Ranking 5 shapes of H₅⁴⁺

Shape I: Sites 1–5 are fixed at (0,1,1), (1,0,1), (1,1,0), (1,1,2) and (2,2,2), in units of 1.4/√2.
Shape II: Sites 1–5 are fixed at (0,2,0), (1,0,1), (1,1,0), (2,2,0) and (3,2,1), in units of 1.4/√2.
Shape III: Sites 1–5 are fixed at (0,1,2), (1,0,0), (1,1,1), (2,1,2) and (3,2,2), in units of 1.4/√2.
Shape IV: Sites 1–5 are fixed at (0,0,1), (1,0,0), (2,0,1), (3,1,1) and (4,0,1), in units of 1.4/√2.
Shape V: Sites 1–5 are fixed at (0,1,0), (1,0,1), (2,1,0), (3,2,1) and (4,3,2), in units of 1.4/√3.
Each site holds a proton. An electron in ℝ³ has H = −½Δ − Σ Zᵢ/rᵢ in atomic units, Zᵢ being the 5 charges and rᵢ its distances to them. How do I, II, III, IV and V rank by the ground energy E, and by E + U with the nuclear repulsion U?

Bounds are rounded outwards (lower ones down, upper ones up). Differences and the percentage come from the printed bounds.

First, each one's point group, its repulsion, and the upper bound from an atomic orbital exp(−Zᵢrᵢ) on the best site:
I (Cs): U = 6/1.4 + 1/√3.92 + 3/√5.88 is in [6.027969, 6.027970]. Site 4 feels the potential 3/1.4 + 1/1.98 ≈ 2.65, and gives E ≤ −2.80.
II (C₁): U = 4/1.4 + 1/√3.92 + 3/√5.88 + 1/2.8 + 1/√9.8 is in [5.275979, 5.275980]. Site 3 feels the potential 3/1.4 + 1/2.42 ≈ 2.56, and gives E ≤ −2.73.
III (C₁): U = 4/1.4 + 1/√3.92 + 3/√5.88 + 1/√9.8 + 1/√11.76 is in [5.210442, 5.210443]. Site 3 is as in II.
IV (C₂): U = 4/1.4 + 2/√3.92 + 1/√5.88 + 2/√9.8 + 1/√15.68 is in [5.171103, 5.171104]. Site 3 feels the potential 2/1.4 + 2/1.98 ≈ 2.44, and gives E ≤ −2.67.
V (C₁): U = 4/1.4 + 1/√(7.84/3) + 1/√(15.68/3) + 1/√(21.56/3) + 1/2.8 + 1/√(37.24/3) + 1/√15.68 is in [5.179674, 5.179675]. Site 3 feels the potential 2/1.4 + 1/1.62 + 1/2.8 ≈ 2.40, and gives E ≤ −2.62.

By Lieb's monotonicity theorem, E can't fall if none of the 10 distances shrinks.
E(I) ≤ E(II): sending I's sites 1–5 to II's 1, 3, 2, 4, 5 stretches R₁₃ from 1.4 to 2.42, R₁₄ from 1.4 to 1.98, R₁₅ from 2.42 to 3.13, R₃₄ from 1.98 to 2.42 and R₃₅ from 2.42 to 2.8.
E(I) ≤ E(V): sending I's sites 1–5 to V's 1, 3, 2, 4, 5 stretches R₁₂ from 1.4 to 1.62, R₁₄ from 1.4 to 2.68, R₁₅ from 2.42 to 3.96, R₂₅ from 2.42 to 2.8, R₃₄ from 1.98 to 2.29 and R₃₅ from 2.42 to 3.52.
E(II) ≤ E(III): going from one to the other stretches R₂₅ from 2.8 to 3.43.

Write E = −k²/2. Relative to −½Δ + k²/2, each k/rᵢ has the eigenvalue 1/n on the nth shell of Sturmians (hydrogen orbitals with exponent k) about its site. Raising these to 1/(N+1) past shell N can only strengthen the attraction, and dropping them only weaken it, so finite matrices enclose E (Birman–Schwinger). The table has these enclosures, and how many of the 10 pairs they order.
N | I | II | III | IV | V | by E | by E+U | time
2 | [−3.62, −2.60] | [−3.38, −2.21] | [−3.38, −2.18] | [−3.35, −2.12] | [−3.39, −2.16] | 0 | 0 | 0.2 s
4 | [−3.406, −3.317] | [−3.09, −2.97] | [−3.07, −2.93] | [−3.00, −2.83] | [−3.03, −2.81] | 4 | 4 | 0.2 s
6 | [−3.391, −3.370] | [−3.066, −3.039] | [−3.045, −3.017] | [−2.970, −2.936] | [−2.987, −2.944] | 8 | 6 | 0.7 s
9 | [−3.3859, −3.3790] | [−3.0595, −3.0512] | [−3.0382, −3.0296] | [−2.9629, −2.9534] | [−2.979, −2.967] | 10 | 8 | 7.5 s

N = 9 leaves open II/IV, IV/V in E + U. The ground state is invariant under its point group, and the same shells give a floor ρ under the second invariant level. So an invariant Gaussian trial function with variance σ² has Temple's E ≥ ⟨H⟩ − σ²/(ρ − ⟨H⟩).
II: 565 functions (28 s) give E ≤ ⟨H⟩ ≤ −3.0564151 and σ² ≤ 6.33×10⁻⁵; with ρ = −2.35, E(II) ≥ −3.0564151 − 6.33×10⁻⁵/0.7064151 ≥ −3.056505.
IV: 295 functions (15 s) give E ≤ ⟨H⟩ ≤ −2.9594089 and σ² ≤ 5.21×10⁻⁵; with ρ = −1.84, E(IV) ≥ −2.9594089 − 5.21×10⁻⁵/1.1194089 ≥ −2.959456.
V: 565 functions (21 s) give E ≤ ⟨H⟩ ≤ −2.9744971 and σ² ≤ 4.94×10⁻⁵; with ρ = −2.42, E(V) ≥ −2.9744971 − 4.94×10⁻⁵/0.5544971 ≥ −2.974587.

With the best bounds above, the differences in E are II − I in [0.3224, 0.3295], III − II in [0.0182, 0.0270], V − III in [0.0550, 0.0638] and IV − V in [0.01504, 0.01518]. So I < II < III < V < IV. The widest enclosure is 2.0% of the least difference between I and IV, 0.419544. The single orbitals wrongly put IV below V. The differences in E + U are V − III in [0.0242, 0.0330], IV − V in [0.00646, 0.00661], II − IV in [0.00777, 0.00792] and I − II in [0.4225, 0.4295]. So III < V < IV < II < I. III beats IV, III beats V and V beats IV in spite of more repulsion.